18 strictly correlated electrons in a harmonic dot

In the continuous plane, 18 electrons have the angle-averaged density ρ of oscillator orbitals of unit length. By radial nodes and angular momentum, the occupations are 1 in (0, 0), 2 in (0, 1), 1 in (1, 0), 2 in (0, 2), 2 in (1, 1), 2 in (0, 3), 1 in (2, 0), 2 in (1, 2), 2 in (0, 4), 2 in (2, 1) and 1 in (1, 3). Pairs at distance d repel with w = 1/√(d² + 1). V is the least mean repulsion of any plan, a joint distribution of the 18 positions with density ρ.

Bounds on V are rounded outwards (lower ones down, upper ones up), and percentages come from the printed numbers.

A first bound uses only ∫r²ρ = 1·1 + 2·2 + 1·3 + 2·3 + 2·4 + 2·4 + 1·5 + 2·5 + 2·5 + 2·6 + 1·6 = 73. As Σ_{i<j} d² = 18Σ|r_i|² − |Σr_i|², the mean d² of the 153 pairs is at most (2/17)·73 ≈ 8.59, and since w is falling and convex in d², V is at least 153 times w at that d²: V ≥ 49.4.

Upper bounds. The mean number N(r) within r is 1, 2, … at r = 0.557, 0.793, 0.987, 1.16, 1.31, 1.45, 1.58, 1.71, 1.84, 1.98, 2.11, 2.25, 2.39, 2.53, 2.68, 2.86, 3.11. Cut ρ into 1800 thin annuli of equal weight, deal them into 100 equally likely configurations, optimize each one's angles and rotate it at random. Placing electrons at N(r) = t, 1 + t, 2 + t, … for 0 < t < 1 gives V ≤ 60.6050, the zigzag t, 2 − t, 2 + t, 4 − t, 4 + t, … gives 60.5797, and annealing the deal gives 60.5669 (9 s).

Lower bounds. Suppose w ≥ g = u(r) + u(r′) + Σ_{l≤L} K_l(r, r′) cos lθ at all radii and mutual angles θ, where each kernel K_l is positive semidefinite. Summed over all pairs and self-pairs, its term is a sum of squared multipole moments, which average at least those of ρ (zero for l > 0). So V ≥ 17∫ρu + ½∬ρρK₀ − ½Σ∫ρK_l(r, r). A semidefinite program finds g in 20 radial splines, and interval arithmetic checks it everywhere, lowering it slightly where needed. Gaps to the best plan are relative to its repulsion:
L | unknowns | V ≥ | gap | time | g at r = r′ = 1.8
0 | 210 | 43.5001 | 28% | 5 s | 0.268
1 | 420 | 54.5936 | 9.9% | 8 s | 0.365 + 0.141 cos θ
2 | 630 | 58.2898 | 3.8% | 8 s | 0.411 + 0.203 cos θ + 0.059 cos 2θ
3 | 840 | 59.6856 | 1.5% | 8 s | 0.436 + 0.236 cos θ + 0.085 cos 2θ + 0.027 cos 3θ
4 | 1050 | 60.2336 | 0.55% | 12 s | 0.448 + 0.253 cos θ + 0.099 cos 2θ + 0.038 cos 3θ + 0.012 cos 4θ
6 | 1470 | 60.5243 | 0.070% | 19 s | 0.458 + 0.269 cos θ + 0.112 cos 2θ + 0.049 cos 3θ + 0.021 cos 4θ + 0.008 cos 5θ + 0.003 cos 6θ
8 | 1890 | 60.5528 | 0.023% | 23 s | 0.461 + 0.274 cos θ + 0.116 cos 2θ + 0.053 cos 3θ + 0.024 cos 4θ + 0.011 cos 5θ + 0.004 cos 6θ + 0.001 cos 7θ
12 | 2730 | 60.5531 | 0.023% | 42 s | 0.461 + 0.274 cos θ + 0.116 cos 2θ + 0.053 cos 3θ + 0.024 cos 4θ + 0.011 cos 5θ + 0.004 cos 6θ + 0.002 cos 7θ
Terms of g under 0.0005 in size are left out.

So 60.5531 ≤ V ≤ 60.5669. What follows is uncertified.

The bound's derivative approximates the Kantorovich potential v = δV/δρ; a trap −v would balance the repulsion. The last three columns are averages over the best plan, for an electron at r and for the count within r:
r | N(r) | ρ | v − v(3.5) | outward force | distance to nearest neighbour | count's variance
0.25 | 0.19 | 1.0 | 3.99 | 0.27 | 0.99 | 0.2
0.43 | 0.59 | 1.0 | 3.93 | 0.45 | 1.0 | 0.2
0.89 | 2.48 | 0.92 | 3.63 | 0.87 | 1.0 | 0.7
1.2 | 4.26 | 0.85 | 3.32 | 1.1 | 1.0 | 0.4
1.5 | 6.36 | 0.80 | 2.95 | 1.3 | 1.1 | 0.5
1.7 | 7.90 | 0.72 | 2.68 | 1.4 | 1.1 | 0.6
2 | 10.17 | 0.59 | 2.22 | 1.6 | 1.2 | 0.4
2.2 | 11.65 | 0.53 | 1.90 | 1.6 | 1.2 | 0.2
2.5 | 13.80 | 0.44 | 1.41 | 1.6 | 1.3 | 0.2
2.8 | 15.67 | 0.31 | 0.943 | 1.5 | 1.5 | 0.8
3.3 | 17.47 | 0.092 | 0.246 | 1.3 | 1.7 | 0.2
3.5 | 17.76 | 0.046 | 0 | 1.2 | 1.9 | 0.2

How closely the rounded series for g follow w at r = r′ = 1.8 (rounded and not yet lowered, they can slightly exceed it):
θ | w | L = 1 | L = 2 | L = 4 | L = 12
15° | 0.905 | 0.501 | 0.658 | 0.811 | 0.878
30° | 0.732 | 0.487 | 0.616 | 0.711 | 0.729
45° | 0.587 | 0.465 | 0.555 | 0.588 | 0.587
60° | 0.486 | 0.436 | 0.483 | 0.481 | 0.486
75° | 0.415 | 0.401 | 0.412 | 0.407 | 0.415
90° | 0.366 | 0.365 | 0.352 | 0.361 | 0.365
105° | 0.330 | 0.329 | 0.307 | 0.330 | 0.330
120° | 0.305 | 0.295 | 0.280 | 0.304 | 0.305
150° | 0.276 | 0.243 | 0.265 | 0.272 | 0.277
180° | 0.268 | 0.224 | 0.267 | 0.268 | 0.265

Each program's dual is a relaxed pair distribution. In any plan 18 + 2⟨Σ_{i<j} cos lθ⟩ is a mean square, but these distributions need to keep it nonnegative only for l ≤ L:
l | L = 1 | L = 2 | L = 4 | L = 12 | plan
1 | 0.2 | 0.2 | 0.1 | 0.1 | 0.1
2 | −281 | 1.2 | 0.9 | 1.1 | 1.6
3 | 68 | −272 | 0.5 | 2.4 | 0.5
4 | 302 | 80 | 6 | 1.4 | 2.3
5 | −62 | 50 | −217 | 7 | 1.4
6 | −243 | 272 | 103 | 16 | 16